How much frustration a ferromagnet on a partly bond-decorated prismatic pentagonal lattice survives, J = (−1, −0.5, J₃)

Spins 1/2 sit on the infinite prismatic pentagonal lattice with an extra site on each bond of one kind. Its 2D cell has five sites (A, B1, B2, C1, C2), and C2(1,0) is C2 shifted by (1,0) cells. Each cell's seven bonds form three symmetry classes:
class 1, J₁ = −1: B1–C1, B1–C2, B2–C1, B2–C2(1,0) (making chains)
class 2, J₂ = −0.5: A–B1, A–B2(0,−1) (original bonds, making three-site paths)
class 3, J₃ > 0: A–A(1,0) (original bonds, making chains)
H = Σ J Sᵢ·Sⱼ counts each bond once, with ħ = 1. Bound J₃*, the largest J₃ at which the fully polarized state is a ground state.

Bounds are rounded outwards (lower ones down, upper ones up), and a tiny safety margin can shift even round values. Gaps come from the printed bounds.

Let p₁, p₂, p₃ average the singlet projector Π = 1/4 − S·S by class. A cell's energy exceeds the polarized state's by 4p₁ + p₂ − J₃p₃. Three spins obey aΠ₁₂ + bΠ₂₃ ≥ Π₁₃/(1/a + 1/b) for a, b > 0, like conductances in series. The path A–B2(0,−1)–C2(1,−1)–B1(1,−1)–C1(1,−1)–B2(1,−1)–A(1,0) spans a class-3 bond. Sharing each ferromagnetic coupling among that path's symmetry copies gives 1 to each of its four class-1 bonds and 1/2 to each of its two class-2 bonds. So J₃* ≥ 1/(4 × 1 + 2 × 2) = 1/8.

To test a magnon, tilt the spins by small angles proportional to u = 3, 1, 1, 1, 0 on A, B1, B2, C1, C2, changing sign with each step along the first axis. A bond's Π is then proportional to (Δu)², and by class Σ(Δu)² is 2 × 1² = 2, 2 × 2² = 8 and 36. So J₃* ≤ (2 + 0.5 × 8)/36 = 1/6 < 0.167.

This optimized state lies below the polarized one for J₃ over its entry, by interval arithmetic.
state | J₃* ≤
one magnon, with Bloch phases (151°, 75°) per cell | 0.161
A search for compact bound states of two, three or four magnons found none that beats one magnon.

Spread the coefficients of 4p₁ + p₂ − J₃p₃ over a cluster to make an operator W, perhaps with added terms whose weights cancel over equivalent places. If W ≥ 0, then summing its symmetry copies shows that no state lies below the polarized one, so J₃* ≥ J₃. Here are two of 33 clusters tried with tuned weights, each the best trade-off of bound and simplicity in its size range:
I, B1 with two of its three neighbours and four further sites: B1, C1, C2, B2, B2(−1,0), A(0,1), A(−1,1)
II, a 7-site ring with three of its seven neighbours: A, B1, C1, B2, C2(1,0), B1(1,0), A(1,0), A(0,1), B2(0,−1), B2(1,−1)
The table has the best J₃ at which a search by Newton's method certified each, to 0.001, with the number of free weights in brackets.
cluster | sites | equal weights | tuned weights | added pair terms | added four-site terms | gap relative to 0.161 | seconds
I | 7 | 0.124 | 0.124 (1) | none free | none free | 23% | 0.1
II | 10 | 0.071 | 0.124 (3) | 0.159 (7) | 0.159 (23) | 1.2% | 0.8

At J₃ = 0.12, number the sites of I from 1 to 7 and share out these weights evenly:
Π, class 1, total 4: 2 over 1–2, 1–3; 2 over 2–4, 3–5
Π, class 2, total 1: 1 over 4–6, 5–7
Π, class 3, total −0.12: −0.12 over 6–7
Interval Cholesky factorization proves W ≥ 0.0038 outside the polarized multiplet, where it vanishes, so J₃* ≥ 0.12. The table's 0.124 comes from a separate certificate at that J₃, with equal weights.

The best lower bound is the table's entry for II with added pair terms, whose certificate isn't printed. So 0.159 ≤ J₃* ≤ 0.161. The two sides are only 0.002 apart.